Young-diagram inequalities for an SU(3) strip with four sites and two squares per cell

For each n ∈ ℤ, the sites aₙ, bₙ, cₙ and dₙ have three states (colours), P swaps two sites, and

H = Σₙ [P(aₙ, bₙ) + P(aₙ, cₙ) + P(bₙ, dₙ) + P(aₙ, aₙ₊₁) + P(bₙ, bₙ₊₁) + 2 P(cₙ, dₙ)].

Bound the ground-state energy per cell, e, in exact rationals.

Bounds and percentage ranges are rounded outwards (lower ends down, upper ends up), but values after ≈ are rounded to the nearest. The gap and percentages come from the printed bounds.

Averaged over n, let x = ⟨P(aₙ, bₙ)⟩, y = ⟨P(aₙ, cₙ) + P(bₙ, dₙ)⟩/2, z = ⟨P(aₙ, aₙ₊₁) + P(bₙ, bₙ₊₁)⟩/2 and u = ⟨P(cₙ, dₙ)⟩, so that e = x + 2y + 2z + 2u. A block here is two groups of sites, with one coupling inside each and one between them. The sum P(A) of all swaps in a group equals Σ(column − row) over the boxes of its Young diagram, which has at most three rows and is written by row lengths. The swaps across are P(A; B) = P(A ∪ B) − P(A) − P(B), and α⊗β → γ gives the diagrams of A, B and A ∪ B. A block's lowest level, averaged over its images under the lattice's symmetries, is a linear inequality on the means, and a linear program combines these.

Single bonds give x ≥ −1, y ≥ −1, z ≥ −1 and u ≥ −1, so e ≥ −1 − 2 − 2 − 2 = −7. Such blocks of three gain nothing in x, y, z and u alone.

Blocks of four sites:
- P(a₁, d₁; b₁, c₁) is least for [11]⊗[2] → [211], at −2 + 1 − 1 = −2, tied with [2]⊗[11] → [211] and [2]⊗[2] → [22], so x + 2y + u ≥ −2 (the last optimum had −4).
- P(a₁, b₂; b₁, a₂) is least for [11]⊗[2] → [211], at −2 + 1 − 1 = −2, tied with [2]⊗[11] → [211] and [2]⊗[2] → [22], so x + z ≥ −1 (was −2).
- P(a₁, c₂, a₃; a₂) is least for [21]⊗[1] → [211], at −2 − 0 = −2, so y + 2z ≥ −2 (was −3).
Then e = (3/5)(x + 2y + u) + (2/5)(x + z) + (4/5)(y + 2z) + (7/5)u ≥ −6/5 − 2/5 − 8/5 − 7/5 = −23/5 = −4.6. An optimal point is x = −1/5, y = −2/5, z = −4/5, u = −1.

Blocks of five sites:
- P(a₁, b₂, c₂, a₃; a₂) is least for [22]⊗[1] → [221], at −2 − 0 = −2, tied with [31]⊗[1] → [311], so x + y + 2z ≥ −2 (was −11/5).
Then e = (1/2)(x + y + 2z) + (1/2)(x + 2y + u) + (1/2)(y + 2z) + (3/2)u ≥ −1 − 1 − 1 − 3/2 = −9/2 = −4.5. An optimal point is x = 0, y = −1/2, z = −3/4, u = −1. Such blocks of six gain nothing in x, y, z and u alone.

Bring in the uncoupled p = ⟨P(aₙ, dₙ) + P(bₙ, cₙ)⟩/2, q = ⟨P(aₙ, dₙ₊₁) + P(bₙ, cₙ₊₁) + P(cₙ, bₙ₊₁) + P(dₙ, aₙ₊₁)⟩/4, r = ⟨P(aₙ, cₙ₊₁) + P(bₙ, dₙ₊₁) + P(cₙ, aₙ₊₁) + P(dₙ, bₙ₊₁)⟩/4 and t = ⟨P(aₙ, aₙ₊₂) + P(bₙ, bₙ₊₂)⟩/2, which must cancel in the end:
- P(b₁, c₁, a₂, a₃; a₁) is least for [22]⊗[1] → [221], at −2 − 0 = −2, tied with [31]⊗[1] → [311], so x + y + z + t ≥ −2.
- 3P(a₁, d₂, a₃; a₂, c₂) + P(a₁, d₂, a₃) + 3P(a₂, c₂) is least for [21]⊗[11] → [221], at 3(−2 − 0 + 1) + 0 + 3×(−1) = −6, tied with [21]⊗[2] → [221] and [3]⊗[11] → [311], so 3y + 6z + 3u + 3p + 2q + 6r + t ≥ −6.
- 3P(a₁, c₂, a₃; a₂) − P(a₁, c₂, a₃) is least for [21]⊗[1] → [211], at 3(−2 − 0) − 0 = −6, tied with [3]⊗[1] → [31], so 3y + 6z − 2r − t ≥ −6.
- 2P(b₁, c₁; d₁) − P(b₁, c₁) is least for [11]⊗[1] → [111], at 2(−3 + 1) − (−1) = −3, tied with [2]⊗[1] → [21], so 2y + 2u − p ≥ −3.
- −2P(a₁, a₃; d₂) + P(a₁, a₃) is least for [11]⊗[1] → [21], at −2(0 + 1) + (−1) = −3, tied with [2]⊗[1] → [3], so −4q + t ≥ −3.
Then e = (22/39)(x + y + 2z) + (2/39)(x + y + z + t) + (5/13)(x + 2y + u) + (4/117)(3y + 6z + 3u + 3p + 2q + 6r + t) + (4/39)(3y + 6z − 2r − t) + (4/39)(2y + 2u − p) + (17/13)u + (2/117)(−4q + t) ≥ −44/39 − 4/39 − 10/13 − 8/39 − 8/13 − 4/13 − 17/13 − 2/39 = −175/39 ≈ −4.4872. An optimal point is x = −1/39, y = −19/39, z = −29/39, u = −1, p = 1/39, q = 22/39, r = 16/39, t = −29/39.

All two-group blocks of up to six among nine consecutive sites (ordered a₁, b₁, c₁, d₁, a₂, …), with 16 unknowns, give e ≥ −40/9 ≈ −4.4444 from 7 inequalities, a separate certificate that is not printed. The uncoupled p, q, r and t were picked with hindsight, by trying subsets of the means in this program's certificate.

From above, take products of antisymmetrized blocks. A swap is −1 inside one, and between blocks its mean is the chance of equal colours. Periods of 1, 2 and 3 cells were searched.
- Single sites, repeated every two cells: give colour 1 to a₁, d₁, b₂, c₂ and colour 2 to b₁, c₁, a₂, d₂. Then x = 0, y = 0, z = 0 and u = 0, so e ≤ 0.
- Pairs, repeated every two cells: antisymmetrize a₁b₁ in colours {1, 2}, c₁d₁ in colours {1, 3}, a₂b₂ in colours {1, 3} and c₂d₂ in colours {1, 2}. Then x = −1, y = 1/4, z = 1/4 and u = −1, so e ≤ −2.
- Up to three sites, repeated every three cells: antisymmetrize a₁a₂a₃ in a singlet, b₁c₁d₁ in a singlet, b₂c₂d₂ in a singlet and b₃c₃d₃ in a singlet. Then x = 1/3, y = (3×1/3 − 3×1)/6 = −1/3, z = (−2×1 + 4×1/3)/6 = −1/9 and u = −1, so e ≤ −23/9 ≈ −2.5556.

Numerically, weighted clusters of 9 sites certify e ≥ −3.934 (0.5 s for the best cluster tried), and a matrix-product state of bond dimension 32 certifies e ≤ −3.222 (8 s). The gap between the rational bounds −40/9 (from all two-group blocks) and −23/9 is 1.89, about 34% of the best upper bound's depth below the infinite-temperature energy of 7/3. By the numerical bounds, the rational lower bound's own error is 27 to 65% of that gap.

The matrix-product state has x = 0.069, y = −0.283, z = −0.449, u = −0.914, p = 0.109, q = 0.393, r = 0.381 and t = 0.214 (uncertified).

With coupling J on the u bonds, e = x + 2y + 2z + Ju. Leaving out the uncoupled pairs, the inequalities above give:

J | optimal x, y, z, u | e ≥
0 to 1/2 | 0, −1, −1/2, 0 | −3
1/2 to 4 | 0, −1/2, −3/4, −1 | −5/2 − J